Freezing one spin at a time: a lower bound for a C₁₂H₁₂ dianion with one hexagon in the Hubbard model

The neutral parent is C₁₂H₁₂, with the SMILES [CH2]c1cc([CH2])c(C=C)cc1C=C. Its 12 carbons, numbered in that order, have one π orbital each, and the 12 bonds are 1–2–3–4–5, 6–7–8, 9–10–11–12, 2–10, 4–6 and 6–9. The Hamiltonian is H = −t Σ hᵢⱼ + U Σ nᵢ↑nᵢ↓, where hᵢⱼ = Σσ (c†ᵢσ cⱼσ + h.c.) hops along a bond. Here t = 1 and U = 6, so energies are in units of t.

We bound E₀, the lowest energy of this finite lattice model with 14 π electrons, from below using only 12×12 matrices.

Bounds are rounded outwards (lower ones down, upper ones up), unless marked “about”. Gaps and percentages come from the printed numbers.

The Hückel levels are ±2.3344, ±1.7321, ±1.4142, ±1, ±0.7420 and 0 (twice), so 14 free electrons close a shell below a gap of 0.7420. Minimizing the one-body part and the interaction separately gives about −2.45. From above, the best determinant found, which breaks spin symmetry with |n↑ − n↓| up to 0.93, gives 6.277 and a Lanczos vector of spin 0 over 627,264 determinants gives E₀ ≤ 4.371, a correlation energy of 1.906.

Every multiplet has a state with seven electrons of each spin. Write H = H↑ + H↓, where H↑ has the up spins' one-body terms and half of the interaction. The down electrons don't move in H↑ (a Falicov–Kimball model), so its minimum is found by freezing them on seven atoms, raising those by 3, and filling the lowest seven levels. H↓ has the same minimum. There are 792 patterns, in 406 symmetry classes, and all were bounded in interval arithmetic in 0.03 s. These are the lowest eight and the highest two. A bond is cut if just one of its ends holds a frozen electron.

frozen on | equivalent patterns | bonds cut | moving electrons there | energy ≥
{2, 4, 6, 7, 9, 10, 11} | 1 | 6 | 2.34 | 1.2180
{2, 3, 4, 6, 7, 9, 11} | 2 | 7 | 2.37 | 1.3496
{2, 4, 6, 8, 9, 10, 11} | 2 | 7 | 2.37 | 1.4113
{2, 4, 7, 8, 9, 10, 11} | 2 | 8 | 2.42 | 1.4374
{2, 4, 6, 7, 8, 9, 11} | 2 | 8 | 2.43 | 1.4534
{2, 3, 4, 6, 7, 10, 11} | 1 | 6 | 2.34 | 1.4704
{2, 3, 4, 6, 8, 10, 11} | 2 | 7 | 2.36 | 1.5018
{2, 3, 4, 8, 9, 10, 11} | 2 | 6 | 2.37 | 1.5189
{1, 3, 5, 6, 8, 9, 12} | 2 | 9 | 2.58 | 2.8256
{1, 3, 5, 6, 8, 10, 12} | 1 | 12 | 2.67 | 2.8961

With {2, 4, 6, 7, 9, 10, 11} frozen, the filled levels are −0.853, −0.361, −0.334, −0.303, 0, 1.237 and 1.833, and the next is 3.197. Before rounding, the filled levels add up to the table's first energy, so E₀ ≥ 2×1.2180 = 2.4360. That closes 72% of the distance from −2.45 to the upper bound and leaves 102% of the correlation energy.

Nothing yet makes the frozen and the moving electrons share one density, as the two spins do at Sᶻ = 0 in any multiplet. Adding Σ wᵢ(nᵢ↑ − nᵢ↓) to H↑ and subtracting it from H↓ leaves H unchanged, and keeps the halves mirror images. A moving electron now pays wᵢ and a frozen one −wᵢ. The table gives mean densities per spin and atom for the pattern above, each rounded on its own, and tuned values of w, with w₁ = 0.

equivalent atoms | frozen | moving | trial state | w
1, 5 | 0 | 0.95 | 0.59 | 0
2, 4 | 1 | 0.25 | 0.61 | −0.21
3 | 0 | 0.90 | 0.65 | −0.11
6, 10 | 1 | 0.53 | 0.61 | −0.19
7, 11 | 1 | 0.23 | 0.55 | −0.13
8, 12 | 0 | 0.94 | 0.53 | −0.03
9 | 1 | 0.32 | 0.58 | −0.1

lowest patterns now | bonds cut | filled levels' sum ≥ | Σw over the pattern | energy ≥
{3, 4, 5, 6, 7, 8, 10} | 5 | 0.9477 | −0.86 | 1.8077
{1, 2, 3, 4, 5, 6, 10} | 4 | 0.8978 | −0.91 | 1.8078
{2, 5, 6, 7, 8, 11, 12} | 7 | 1.0880 | −0.72 | 1.8080
{1, 4, 5, 6, 7, 8, 10} | 6 | 1.0582 | −0.75 | 1.8082
{3, 4, 5, 6, 8, 9, 10} | 5 | 0.9800 | −0.83 | 1.8100
{1, 5, 6, 7, 8, 9, 10} | 5 | 1.1704 | −0.64 | 1.8104

So E₀ ≥ 2×1.8077 = 3.6154, and the gap shrinks by 61%, to 40% of the correlation energy. For other U and electron numbers N the same steps give:

U | N | a lowest pattern at w = 0 | bonds cut | E₀ ≥ | with tuned w | E₀ ≤ (determinant)
−4 | 14 | {1, 3, 5, 6, 8, 10, 12} | 12 | −35.863 | −35.310 | −33.536
0.5 | 14 | {2, 4, 6, 7, 9, 10, 11} | 6 | −12.664 | −12.429 | −12.360
2 | 14 | {2, 4, 6, 7, 9, 10, 11} | 6 | −7.877 | −7.104 | −6.151
4 | 14 | {2, 4, 6, 7, 9, 10, 11} | 6 | −2.424 | −1.354 | 0.846
8 | 14 | {2, 4, 6, 7, 9, 10, 11} | 6 | 6.984 | 8.187 | 11.009
16 | 14 | {2, 4, 6, 7, 9, 10, 11} | 6 | 23.983 | 24.975 | 27.789
6 | 12 | {1, 2, 4, 7, 9, 11} | 11 | −5.793 | −5.793 | −3.856
6 | 16 | {2, 3, 4, 6, 7, 8, 9, 10} | 3 | 12.862 | 14.236 | 16.896